Raising a lower bound a few operators at a time: 4 electrons in 4 orbitals of GeF⁺ at 4.40 Å

GeF⁺, with its nuclei 4.40 Å apart along z. We keep 4 electrons in 4 localized RHF/def2-TZVP orbitals, and freeze the other 36. Filled in the mean field: 1 = σ(Ge–F), 2 = py(F). Empty: 3 = px(Ge), 4 = σ*(Ge–F).

Let a_p and b_p remove an up and a down electron from orbital p, and E_pq = a_p†a_q + b_p†b_q. Then H = Σ h_pq E_pq + ½ Σ (pq|rs) (E_pq E_rs − δ_qr E_ps) is defined by these rounded integrals, with h_pq = h_qp and (pq|rs) = (qp|rs) = (rs|pq). Any others are set to zero. That can drop small repulsion integrals, apart from their mean field, which we add to h. With that and the rounding, this H is only a model of the active space. Energies are in millihartree.
h11 = −2087, h22 = −2681, h33 = −909, h44 = −1499, h14 = 792
(11|11) = 478, (11|22) = 570, (11|33) = 180, (11|44) = 339, (22|22) = 894, (22|33) = 117, (22|44) = 347, (33|33) = 362, (33|44) = 258, (44|44) = 320
(12|12) = 28, (13|13) = 6, (14|14) = 207, (24|24) = 14, (34|34) = 14
(11|14) = −194, (22|14) = −309, (33|14) = 92, (44|14) = −40
(12|24) = −20, (13|34) = 10

E₀ is the lowest energy of this finite-basis H for N↑ = 2 up and N↓ = 2 down electrons. Write u_p = a_p†a_p and d_p = b_p†b_p for the occupations. ⟨H⟩ is linear in the moments, the expectation values of normal-ordered products, which make up the reduced density matrices (RDMs). As H is real, we can take the state to be real, so that a product and its adjoint have the same moment. We also average every state over exchanging up and down, so that ⟨d1⟩ = ⟨u1⟩ and so on. Minimizing ⟨H⟩ over all values of the moments that meet a chosen set of necessary conditions is a semidefinite program, and gives a lower bound (the variational 2-RDM method, or bootstrap).

The N-representability conditions that we impose are:
- Sum rules: ⟨(N↑ − 2)X⟩ = ⟨(N↓ − 2)X⟩ = 0, where X is 1, a_p†a_q or b_p†b_q.
- Products of occupations have the moments of some probability distribution over determinants. Any other moment has the box bounds ±0.5.
- The square O†O has ⟨O†O⟩ ≥ 0 for every real combination O of the operators in a chosen basis, so that their moment matrix ⟨A†B⟩ is positive semidefinite. It has a block for each way of changing N↑ and N↓, up to exchanging them: a†a (with b†b and 1), a†b, aa, ba, a†a†, a†b†, a and a†. Complete blocks give the P (pair), Q (hole pair) and G (particle–hole) conditions.

This H is small enough to diagonalize, so we do that first. To make a trial state, we take the main kets of the exact lowest state, and optimize and round their amplitudes. This trial state, which we don't normalize, gives an upper bound. In its kets, pq creates the singlet pair a_p†b_q† + a_q†b_p†, and pp creates a_p†b_p†.
ψ = 20|13 22⟩ − 13|22 34⟩
Its energy is U ≈ −6130.633. The orbitals hold 0.70, 2.00, 1.00 and 0.30 electrons. By the gap we mean U minus the lower bound, and by a gain or loss a rise or fall of the lower bound. We also solve with complete blocks beforehand, and use that bound and E₀ to judge our progress and decide when to stop.

We start from 22 operators, and add 16 by a quick search that, after each solve, takes the candidate with the highest estimated gain per operator. That gives this basis:
Complete blocks: a†b, aa
Block a†a: a1†a4, u2, u3, a4†a1, b1†b4, d3, b4†b1, d4
Block a†b†: a1†b1†, a1†b2†, a2†b1†, a2†b2†, a2†b4†, a3†b3†, a4†b2†, a4†b4†
The bound is then −6170.1.

At each step we look for single operators or small groups that would rule out the current minimizer, and shortlist them, mainly by cheap estimates that use ψ. We try each candidate by solving again, and keep the one that raises the bound most per operator. Those that we show or work through are picked afterwards: the winner, and a sample that favours large gains and violations. Choices are made before rounding, and ties or very near ties are broken arbitrarily. Gains, losses and computed bounds follow from the rounded gaps, so a very small gain or loss shows as zero. Moments, matrix entries, weights and other diagnostics are each rounded from unrounded values, so they can disagree in the last digits, or show as zero when small. Numbers are computed in floating point unless they are called proved. Proved bounds are rounded outwards, and the windows between them come from the printed numbers. By the minimizer we mean the optimal moments, taken near their analytic centre if they aren't unique.

The dual solution is a certificate: it writes ⟨H⟩ as the bound plus nonnegative terms, such as weighted squares. A term's slack is its value in ψ, so the slacks add up to the gap and show where the bound, or ψ, falls short. In a tight certificate, an operator's square can therefore have a large weight only if the operator nearly annihilates ψ. A certificate's split into squares isn't unique, so squares that we quote in different places can come from different splits. If a square averages to −v at the minimizer, forcing it up to zero should raise the bound by about kv²/2, where k is its stiffness. A new operator often gains more than that, since it allows other squares too. One extra solve gives the stiffness of every square: 1/k = gᵀ(∇²Φ)⁻¹g, where g is the gradient of that average with respect to the independent moments, and Φ = −μ Σ log det is the interior-point solver's barrier, summed over the blocks and scalar inequalities, at the central path's point with μ = gap/200. These estimates can be a poor guide, so we leave them out of a step's table, or its set of worked examples, if that has an estimate far above the gap.

Step 1. The gap is 39.5. We try 22 candidates, and show 7.
Slack in each block or other part of the certificate, leaving out any that rounds to zero: a†a 7.0, a†b 27.9, a†b† 4.6.
Terms with most slack, taking at most one from each block: the square of a1†b3 − 0.73 a3†b4 + 0.68 a4†b3 − 0.53 a3†b1 with weight 20 has 12; the square of d3 + 0.72 u3 + 0.54 a1†a4 + 0.53 d4 + … with weight 239 has 7.
add | lowest eigenvector of the enlarged matrix | eigenvalue −v | eigenvector's square in ψ | k | kv²/2 | gain
u4 | 0.5 d3 + 0.3 u3 − 0.3 u2 + 0.3 u4 + … | −0.028 | 0.010 | 19000 | 7.4 | 11.1
b4a1, b3a3 | 0.9 b3a3 + 0.3 b4a1 | −0.038 | 0 | 5500 | 4.0 | 2.6
b4a1, b3a3, b4a4 | 0.8 b3a3 + 0.6 b4a4 + 0.3 b4a1 | −0.19 | 0 | 3200 | 58 | 9.6
b3a3, b1a4, b4a4 | 0.8 b3a3 + 0.6 b4a4 + 0.3 b1a4 | −0.19 | 0 | 3200 | 58 | 9.6
b4a3, b3a4 | 0.7 b4a3 + 0.7 b3a4 | −0.16 | 0.30 | 970 | 12 | 4.1
a1†b4†, a4†b1† | 0.7 a2†b2† + 0.4 a1†b1† − 0.4 a1†b4† − 0.4 a4†b1† + … | −0.089 | 0.013 | 850 | 3.4 | 3.5
a4†b1† | 0.9 a2†b2† + 0.3 a1†b1† − 0.3 a4†b1† + 0.1 a4†b4† + … | −0.026 | 0.023 | 3900 | 1.3 | 2.7
We keep u4, which counts the up electrons in σ*(Ge–F). The operator u4 + 0.6 a4†a1 takes an electron from the combination of orbitals φ4 + 0.6φ1 (where φ_p is orbital p), which holds only 0.001 up electrons. So its square averages to only 0.0009 in ψ, against 0.15 for u4 alone. The new certificate has u4 in the square of d3 + 0.86 u3 + 0.66 a1†a4 + 0.58 a4†a1 + 0.37 u4 + …, with weight 188.

Step 2. The gap is 28.38. We try 22 candidates, and show 11.
Slack by part: a†a 1.5, a†b 22.5, a†b† 4.4.
Terms with most slack: the square of a4†b3 − 0.81 a3†b4 − 0.55 a3†b1 + 0.12 a1†b3 with weight 22 has 9; the square of a2†b2† + 0.22 a1†b1† + 0.08 a4†b4† + 0.03 a3†b3† with weight 243 has 4.4.
(a) The minimizer has ⟨u2d2⟩ = 0.59 (1.00 in ψ) and ⟨u1⟩ = 0.55 (0.35 in ψ). For A = a2†b2†, B = a1†b1†, C = a1†b4† and D = a4†b1†,
⟨A†A⟩ = 1 − 2⟨u2⟩ + ⟨u2d2⟩ = 0.01
⟨A†B⟩ = ⟨a1†b1†b2a2⟩ = −0.03, ⟨B†B⟩ = 1 − 2⟨u1⟩ + ⟨u1d1⟩ = 0.15
⟨A†C⟩ = ⟨a1†b4†b2a2⟩ = 0.09, ⟨B†C⟩ = −⟨a1†a4⟩ + ⟨d1a1†a4⟩ = 0.12, ⟨C†C⟩ = 1 − ⟨u1⟩ − ⟨u4⟩ + ⟨u1d4⟩ = 0.32
⟨A†D⟩ = ⟨a1†b4†b2a2⟩ = 0.09, ⟨B†D⟩ = −⟨a1†a4⟩ + ⟨d1a1†a4⟩ = 0.12, ⟨C†D⟩ = ⟨a1†b4†b1a4⟩ = −0.07, ⟨D†D⟩ = 1 − ⟨u1⟩ − ⟨u4⟩ + ⟨u1d4⟩ = 0.32
So O = A + 0.6B − 0.5C − 0.5D has ⟨O†O⟩ = −0.17, against 0.083 in ψ.
Adding a1†b4† and a4†b1† would give the enlarged matrix the lowest eigenvalue −0.12, whose eigenvector's square has stiffness 620, which suggests a gain of 4.5. They gain 4.60, and separately they gain 3.89 and 3.89.
(b) The minimizer has ⟨a3†b3†b4a4⟩ = −0.17 (0.00 in ψ; coefficient 28 in ⟨H⟩), ⟨u3d3⟩ = 0 and ⟨u4d4⟩ = 0.11. For O = b3a3 + 0.7 b4a4,
⟨O†O⟩ = ⟨u3d3⟩ + 0.49⟨u4d4⟩ + 1.4⟨a3†b3†b4a4⟩ = 0.000 + 0.054 − 0.238 = −0.184, against 0 in ψ.
Adding b3a3 and b4a4 would give eigenvalue −0.12 and stiffness 1500, so we expect 11. They gain 8.13.
Gains from other candidates: the constant and d2 → 2.01; a2†a3 and b2†b3 → 0.05; b3a1, b4a3 and b3a4 → 9.37; b4a1, b3a3 and b4a4 → 9.71; b1a3, b4a3 and b3a4 → 9.37; b3a3 and b1a4 → 4.70; b4a3 and b3a4 → 0.81; a1†b4† → 3.89; a4†b1† → 3.89.
We keep b3a3 and b4a4.

Step 3. The gap is 20.25. We try 19 candidates, and show 8.
Slack by part: a†a 1.6, a†b 14.5, a†b† 4.2.
Terms with most slack: the square of a3†b3 − 0.85 a1†b4 − 0.54 a1†b1 − 0.46 a4†b4 + … with weight 20 has 9; the square of a2†b2† + 0.2 a1†b1† + 0.08 a4†b4† + … with weight 265 has 4.2.
(a) The minimizer has ⟨a3†b4†b3a4⟩ = −0.16 (0.15 in ψ; coefficient 28 in ⟨H⟩), ⟨u1d3⟩ = 0.17, ⟨u3d4⟩ = 0.09, ⟨d3a1†a4⟩ = −0.13 and ⟨a1†b3†b4a3⟩ = −0.12. For O = b4a3 + b3a4 + 0.7 b1a3,
⟨O†O⟩ = 2⟨u3d4⟩ + 0.49⟨u1d3⟩ + 2⟨a3†b4†b3a4⟩ + 1.4⟨d3a1†a4⟩ + 1.4⟨a1†b3†b4a3⟩ = 0.18 + 0.08 − 0.32 − 0.18 − 0.17 = −0.41, against 0.13 in ψ.
Adding b1a3, b4a3 and b3a4 gains 9.33, though none of them helps alone.
(b) For O = b4a3 + b3a4,
⟨O†O⟩ = 2⟨u3d4⟩ + 2⟨a3†b4†b3a4⟩ = 0.180 − 0.320 = −0.140, against 0.59 in ψ.
Adding b4a3 and b3a4 gains 0.66, though neither helps alone.
(c) The minimizer has ⟨u2d2⟩ = 0.54 (1.00 in ψ). For A = a2†b2†, B = a1†b1† and C = a1†b4†,
⟨A†A⟩ = 1 − 2⟨u2⟩ + ⟨u2d2⟩ = 0.009
⟨A†B⟩ = ⟨a1†b1†b2a2⟩ = −0.034, ⟨B†B⟩ = 1 − 2⟨u1⟩ + ⟨u1d1⟩ = 0.18
⟨A†C⟩ = ⟨a1†b4†b2a2⟩ = 0.092, ⟨B†C⟩ = −⟨a1†a4⟩ + ⟨d1a1†a4⟩ = 0.12, ⟨C†C⟩ = 1 − ⟨u1⟩ − ⟨u4⟩ + ⟨u1d4⟩ = 0.27
So O = A + 0.4B − 0.4C has ⟨O†O⟩ = −0.058, against 0.054 in ψ.
Adding a1†b4† gains 3.89.
Gains from other candidates: the constant and d2 → 1.91; b3a1, b4a3 and b3a4 → 9.33; b4a1 → 1.58; b1a4 → 1.58; a1†b4† and a4†b1† → 4.38.
We keep a1†b4†, which puts a pair into σ(Ge–F) and σ*(Ge–F). The new certificate has a1†b4† in the square of a2†b2† − 0.08 a1†b4† + 0.07 a1†b1† + 0.03 a4†b4†, with weight 450, and its cross terms with a1†b4† supply −75 of the coefficient −80 of ⟨a1†b4†b2a2⟩ in ⟨H⟩.

In tables, O combines the new operators, and perhaps some already in the basis, so that its square has a negative average at the minimizer.

Step 4. The gap is 16.36. We try 22 candidates, and show 7.
The minimizer has ⟨a1†b3†b1a3⟩ = −0.153 (0.35 in ψ; coefficient 12 in ⟨H⟩) and ⟨u1d3⟩ = 0.133 (0.35 in ψ). For O = b3a1 + b1a3,
⟨O†O⟩ = 2⟨u1d3⟩ + 2⟨a1†b3†b1a3⟩ = 0.266 − 0.306 = −0.040, against 1.4 in ψ.
Adding b3a1 and b1a3 would give eigenvalue −0.020 and stiffness 98, so we expect 0.02. They gain 0.01. The new minimizer satisfies this square mainly by moving ⟨a1†b3†b1a3⟩ from −0.153 to −0.136.
Other candidates:
add | O | ⟨O†O⟩ | in ψ | gain
d1 | a1†a4 + d1 + b1†b4 + 0.8 d3 − 0.5 u4 − 0.4 u2 | −0.065 | 0.048 | 3.36
b1a1 | b3a3 + 0.2 b4a4 + 0.1 b1a1 | −0.0053 | 0 | 0.22
b3a1, b4a3, b3a4 | b4a3 + b3a4 + 0.6 b3a1 | −0.41 | 0.17 | 9.12
b1a3, b4a3, b3a4 | b4a3 + b3a4 + 0.6 b1a3 | −0.41 | 0.17 | 9.12
b4a3, b3a4 | b4a3 + b3a4 | −0.25 | 0.59 | 1.88
a4†b1† | a2†b2† + 0.4 a1†b1† − 0.4 a1†b4† − 0.4 a4†b1† + 0.3 a4†b4† | −0.017 | 0.015 | 0.49
We keep d1, which counts the down electrons in σ(Ge–F). The operator d1 + 1.5 b1†b4 takes an electron from the combination of orbitals φ1 + 1.5φ4, which holds only 0.000 down electrons. So its square averages to only 0.0002 in ψ, against 0.35 for d1 alone.

Step 5. The gap is 13.00. We try 18 candidates, and show 9.
Slack by part: a†a 1.0, a†b 11.0, a†b† 1.0.
Terms with most slack: the square of a3†b3 − 0.55 a4†b4 − 0.51 a1†b4 − 0.4 a4†b1 + … with weight 23 has 10.9.
(a) The minimizer has ⟨a3†b4†b3a4⟩ = −0.20 (0.15 in ψ; coefficient 28 in ⟨H⟩) and ⟨u3d4⟩ = 0.07. For O = b4a3 + b3a4,
⟨O†O⟩ = 2⟨u3d4⟩ + 2⟨a3†b4†b3a4⟩ = 0.14 − 0.40 = −0.26, against 0.59 in ψ.
Adding b4a3 and b3a4 gains 0.74, though neither helps alone.
(b) The minimizer has ⟨u1d3⟩ = 0.15, ⟨d3a1†a4⟩ = −0.10 and ⟨a1†b3†b4a3⟩ = −0.07. For O = b4a3 + b3a4 + 0.5 b3a1,
⟨O†O⟩ = 2⟨u3d4⟩ + 0.25⟨u1d3⟩ + 2⟨a3†b4†b3a4⟩ + ⟨a1†b3†b4a3⟩ + ⟨d3a1†a4⟩ = 0.14 + 0.04 − 0.40 − 0.07 − 0.10 = −0.39, against 0.22 in ψ.
Adding b3a1, b4a3 and b3a4 gains 9.28, though none of them helps alone.
Gains from other candidates: a2†a1, a2†a4 and b2†b4 → 0.00; a2†a3 and b2†b3 → 0.02; b1a1 → 0.22; b4a1 → 0.88; b1a3, b4a3 and b3a4 → 9.28; b1a4 → 0.88; a4†b1† → 0.74.
We keep b3a1, b4a3 and b3a4. The operator b3a1 + 1.5 b3a4 takes an electron from the combination of orbitals φ1 + 1.5φ4, which holds only 0.000 up electrons. So its square averages to only 0.0002 in ψ, against 0.35 for b3a1 alone. The new certificate has b3a1 in the square of b3a4 + 0.73 b3a1 + 0.36 b4a3, with weight 56, and its cross terms with b3a1 supply 81 of the coefficient 368 of ⟨d3a1†a4⟩ in ⟨H⟩.

Step 6. The gap is 3.72. We try 17 candidates, and show 7.
Slack by part: a†a 1.70, a†b 0.58, ba 0.45, a†b† 0.99.
Terms with most slack: the square of d3 + 0.67 u3 + 0.64 d4 + 0.6 b1†b4 + … with weight 210 has 1.7; the square of a2†b2† − 0.11 a1†b4† + 0.09 a1†b1† + 0.05 a4†b4† with weight 332 has 1.0.
add | eigenvector | −v | in ψ | k | kv²/2 | gain
1 | 0.5 d3 + 0.4 d4 + 0.4 u3 − 0.3 + … | −0.0038 | 0.0016 | 13000 | 0.09 | 1.00
u1 | 0.5 d3 + 0.5 d4 + 0.3 b4†b1 − 0.2 u1 + … | −0.0048 | 0.0018 | 4000 | 0.05 | 1.00
a2†a1, a2†a4, b2†b4 | 0.7 b2†b4 − 0.6 a2†a4 − 0.4 a2†a1 | −0.0063 | 0 | 7.9 | <0.01 | 0.00
d2 | 0.5 u3 + 0.4 u4 + 0.4 d3 − 0.2 d2 + … | −0.0055 | 0.0027 | 4800 | 0.07 | 1.00
b1a1, b4a1, b1a4 | 0.7 b3a3 + 0.4 b4a1 + 0.4 b1a4 + 0.4 b4a4 + … | −0.089 | 0 | 440 | 1.7 | 1.59
b4a1, b1a4 | 0.8 b3a3 + 0.4 b4a4 + 0.4 b4a1 + 0.4 b1a4 | −0.065 | 0 | 560 | 1.2 | 1.38
a4†b1† | 0.7 a2†b2† + 0.4 a1†b1† − 0.4 a1†b4† − 0.4 a4†b1† + … | −0.029 | 0.012 | 2200 | 0.93 | 1.19
We keep a4†b1†, which puts a pair into σ(Ge–F) and σ*(Ge–F). The new certificate has a4†b1† in the square of a2†b2† + 0.09 a1†b1† − 0.07 a1†b4† − 0.07 a4†b1† + …, with weight 300, and its cross terms with a4†b1† supply −40 of the coefficient −80 of ⟨a1†b4†b2a2⟩ in ⟨H⟩.

Step 7. The gap is 2.526. We try 13 candidates, and show 9.
Terms with most slack: the square of d3 + 0.67 d4 + 0.65 u3 + 0.59 b1†b4 + … with weight 219 has 1.8.
(a) The minimizer has ⟨a1†b4†b3a3⟩ = −0.072 (0.00 in ψ; coefficient 40 in ⟨H⟩), ⟨a1†b4†b1a4⟩ = −0.16 (0.00 in ψ; coefficient 414 in ⟨H⟩), ⟨d1a1†a4⟩ = −0.09 (0.00 in ψ; coefficient −776 in ⟨H⟩), ⟨u1d1⟩ = 0.29, ⟨u1d4⟩ = 0.38, ⟨u3d3⟩ = 0.003 and ⟨a1†b1†b3a3⟩ = −0.05. For O = b3a3 + 0.4 b4a1 + 0.4 b1a4 + 0.3 b1a1,
⟨O†O⟩ = ⟨u3d3⟩ + 0.32⟨u1d4⟩ + 0.09⟨u1d1⟩ + 1.6⟨a1†b4†b3a3⟩ + 0.6⟨a1†b1†b3a3⟩ + 0.32⟨a1†b4†b1a4⟩ + 0.48⟨d1a1†a4⟩ = 0.151 (diagonal) − 0.240 (cross terms) = −0.089, against 0 in ψ.
Adding b1a1, b4a1 and b1a4 would give eigenvalue −0.10 and stiffness 340, so we expect 1.7. They gain 1.717, and separately they gain 0.411, 1.261 and 1.261.
(b) For O = b3a3 + 0.3 b4a1 + 0.3 b1a4,
⟨O†O⟩ = ⟨u3d3⟩ + 0.18⟨u1d4⟩ + 1.2⟨a1†b4†b3a3⟩ + 0.18⟨a1†b4†b1a4⟩ = 0.003 + 0.068 − 0.086 − 0.029 = −0.044, against 0 in ψ.
Adding b4a1 and b1a4 would give eigenvalue −0.073 and stiffness 400, so we expect 1.1. They gain 1.530, and separately they gain 1.261 and 1.261.
Gains from other candidates: the constant → 1.248; u1 → 1.248; a2†a3 and b2†b3 → 0.009; d2 → 1.248; b4a1 → 1.261; b1a3 → 0.174; b1a4 → 1.261.
We keep b4a1, which takes a pair from σ(Ge–F) and σ*(Ge–F).

Step 8. The gap is 1.265. We try 10 candidates.
Slack by part: a†a 0.80, a†b 0.28, ba 0.17, a†b† 0.02.
Terms with most slack: the square of d3 + 0.68 u3 + 0.63 d4 + 0.59 a1†a4 + … with weight 226 has 0.80; the square of a1†b4 − 0.66 a4†b4 + 0.64 a1†b1 − 0.43 a4†b1 + … with weight 137 has 0.26.
As a check, we then solve for each operator not yet in block a†a, with these gains: the constant → 0.799; u1 → 0.799; a1†a2 → 0.000; a1†a3 → 0.000; a2†a1 → 0.000; a2†a3 → 0.000; a2†a4 → 0.000; a3†a1 → 0.000; a3†a2 → 0.000; a3†a4 → 0.000; a4†a2 → 0.000; a4†a3 → 0.000; b1†b2 → 0.000; b1†b3 → 0.000; b2†b1 → 0.000; d2 → 0.799; b2†b3 → 0.000; b2†b4 → 0.000; b3†b1 → 0.000; b3†b2 → 0.000; b3†b4 → 0.000; b4†b2 → 0.000; b4†b3 → 0.000.
And for each not yet in block ba: b1a1 → 0.250; b2a1 → 0.000; b1a2 → 0.000; b2a2 → 0.000; b3a2 → 0.000; b4a2 → 0.000; b1a3 → 0.214; b2a3 → 0.000; b1a4 → 0.269; b2a4 → 0.000.
The best of these is also the best of our candidates. We keep the constant.

Step 9. The gap is 0.466. We try 7 candidates, and show 3.
Slack by part: a†a 0.091, a†b 0.338, ba 0.028, a†b† 0.009.
Terms with most slack: the square of a1†b4 − 0.68 a4†b4 + 0.65 a1†b1 − 0.45 a4†b1 + … with weight 160 has 0.33; the square of d3 + 0.73 u3 + 0.64 d4 + 0.55 a1†a4 + … with weight 243 has 0.09.
(a) The minimizer has ⟨a1†b1†b3a3⟩ = −0.028 (0.000 in ψ; coefficient 12 in ⟨H⟩), ⟨u1d1⟩ = 0.000 and ⟨u3d3⟩ = 0.001. For O = b1a1 + b3a3,
⟨O†O⟩ = ⟨u1d1⟩ + ⟨u3d3⟩ + 2⟨a1†b1†b3a3⟩ = 0.000 + 0.001 − 0.056 = −0.055, against 0 in ψ.
Adding b1a1 would give eigenvalue −0.028 and stiffness 340, so we expect 0.13. It gains 0.170.
(b) The minimizer has ⟨a1†b4†b1a4⟩ = −0.245 (0.00 in ψ; coefficient 414 in ⟨H⟩), ⟨u1d4⟩ = 0.243 and ⟨a1†b4†b3a3⟩ = −0.017. For O = b3a3 + 0.8 b4a1 + 0.8 b1a4,
⟨O†O⟩ = ⟨u3d3⟩ + 1.28⟨u1d4⟩ + 3.2⟨a1†b4†b3a3⟩ + 1.28⟨a1†b4†b1a4⟩ = 0.001 + 0.311 − 0.054 − 0.314 = −0.056, against 0 in ψ.
Adding b1a4 would give eigenvalue −0.025 and stiffness 350, so we expect 0.11. It gains 0.155.
Gains from other candidates: b1a3 → 0.127.
We keep b1a1, which takes a pair from σ(Ge–F). The new certificate has b1a1 in the square of b3a3 + 0.06 b4a1 + 0.04 b4a4 + 0.02 b1a1, with weight 329.

With 12 operators added, the bound is −6130.929 and the gap is 0.296. We stop here, because little is left to gain in this way.

To judge what completing one block would gain, we can add up kv²/2 over the negative eigenvectors that it would have at the last minimizer:
block | lowest eigenvalue | Σ kv²/2 | gain
a†a | −0.0072 | 0.003 | 0.003
ba | −0.020 | 0.14 | 0.150
a†a† | 0 | 0 | 0.000
a†b† | −0.0012 | <0.001 | 0.000
Completing every block, which gives all of P, Q and G, would leave a gap of 0.146. Adding the T1 and T2 conditions as well, ⟨O†O + OO†⟩ ≥ 0 for every cubic O, would leave 0.146.

To see which of the first 8 choices still matter, we take each out of the final basis in turn:
operators | gain when added | loss if removed now
u4 | 11.1 | 15.18
b3a3, b4a4 | 8.13 | 10.03
a1†b4† | 3.89 | 1.420
d1 | 3.36 | 3.31
b3a1, b4a3, b3a4 | 9.28 | 9.35
a4†b1† | 1.19 | 1.420
b4a1 | 1.261 | 0.298
1 | 0.799 | 0.719

For a proof in whole numbers, we take the conditions that we chose, and leave out operators or split blocks wherever that loses little. We then search for whole numbers near their sum-of-squares certificate for 20⟨H⟩, by lattice reduction and simulated annealing. Each Gram matrix Z below is given by its lower triangle. It is positive semidefinite, since in Gaussian elimination no pivot is negative, and a zero pivot has only zeros beside it, and so Σ Z_AB ⟨A†B⟩ ≥ 0.

d3: 5094
u3: 3675 2655
d4: 3266 2356 2096
b1†b4: 2748 1983 1759 1487
a1†a4: 2740 1977 1754 1482 1478
a4†a1: 2474 1787 1586 1335 1331 1203
b4†b1: 2474 1787 1586 1335 1331 1203 1203
1: −1852 −1336 −1191 −994 −991 −899 −899 685
u4: 1847 1336 1186 994 991 899 899 −675 675
u2: −1414 −1020 −905 −765 −763 −687 −687 506 −511 399
d1: 1419 1020 910 765 763 687 687 −516 511 −394 399
Pivots: 5094, 3.7, 2.0, 0.47, 0.46, 0.19, 0, 4.7, 0, 0, 0

a1†b4: 2656
a4†b4: −1862 1307
a1†b1: 1691 −1186 1077
a4†b1: −1201 843 −765 544
a3†b3: −189 132 −120 85 14
Pivots: 2656, 1.6, 0.22, 0.27, 0.21

a2†b4: 4024
a2†b1: 2583 1665
Pivots: 4024, 7.0

a4a3: 6590
a3a1: −4404 2951
Pivots: 6590, 7.9

b3a3: 5895
b4a1: 400 28
b4a4: 280 19 17
b1a1: 120 9 3 7
Pivots: 5895, 0.86, 3.7, 1.7

b3a4: 3072
b3a1: 2199 1575
b4a3: 412 296 57
Pivots: 3072, 0.91, 0.46

a2†b2†: 1841
a1†b1†: 560 581
a1†b4†: −400 −395 269
a4†b1†: −400 −395 269 269
a4†b4†: 280 270 −184 −184 126
Pivots: 1841, 411, 0.17, 0, 0.10

a1†b2†: 595
a2†b1†: 560 595
a2†b4†: −400 −411 294
a4†b2†: −411 −400 280 294
Pivots: 595, 68, 7.5, 6.4

Sum rules: (N↑ − 2)(−20220 a1†a4 − 15006 b1†b4)
Subtract the averages of all these from 20⟨H⟩. For example, these coefficients of 20⟨H⟩ split as follows:
⟨a1†a4⟩: 63360 = −1066 (a†a) + 10234 (a†b) + 3960 (a†b†) + 50232 (sum rules)
⟨u2a1†a4⟩: −23120 = −2900 (a†a) − 20220 (sum rules)
⟨a1†b3†b1a3⟩: 240 = 240 (a†b)
⟨a1†b3†b4a3⟩: 800 = 208 (a†b) + 592 (ba)
⟨d2a1†a4⟩: −24720 = −2904 (a†a) − 5166 (a†b) − 1644 (a†b†) − 15006 (sum rules)
⟨d3a1†a4⟩: 7360 = 17968 (a†a) + 4398 (ba) − 15006 (sum rules)
⟨a3†b4†b3a4⟩: 560 = −264 (a†b) + 824 (ba)
The part of the remainder that has only occupations is −5549 − 85649⟨u1⟩ − 103191⟨u2⟩ − 37747⟨u3⟩ − 68573⟨u4⟩ + 21680⟨u1u2⟩ + 1171⟨u1u3⟩ + 8831⟨u1u4⟩ + 10049⟨u1d1⟩ + 24063⟨u1d2⟩ + 3585⟨u1d3⟩ + 15172⟨u1d4⟩ + 6720⟨u2u3⟩ + 14342⟨u2u4⟩ + 16039⟨u2d2⟩ + 7508⟨u2d3⟩ + 19126⟨u2d4⟩ − 6034⟨u3u4⟩ − 5991⟨u3d3⟩ − 1215⟨u3d4⟩ + 5192⟨u4d4⟩.
Its lowest values on determinants, each averaged with its image under the exchange of up and down, are −122621 on u1u2d2d3, −122620.5 on u1u2d2d4, −122620.5 on u2u3d2d4, −122614.5 on u1u2d1d3, −122614 on u2u4d2d4 and −122610.5 on u1u2d3d4.
Every other moment cancels.
So E₀ ≥ −122621/20. The computed bound was −6130.929, so this shorter proof gives up 0.121.

With the trial state, we have proved −6131.050 ≤ E₀ ≤ −6130.632, a window of 0.418. Our earlier diagonalization gave E₀ ≈ −6130.778, so the lower bound is off by 0.272 and the upper by 0.146.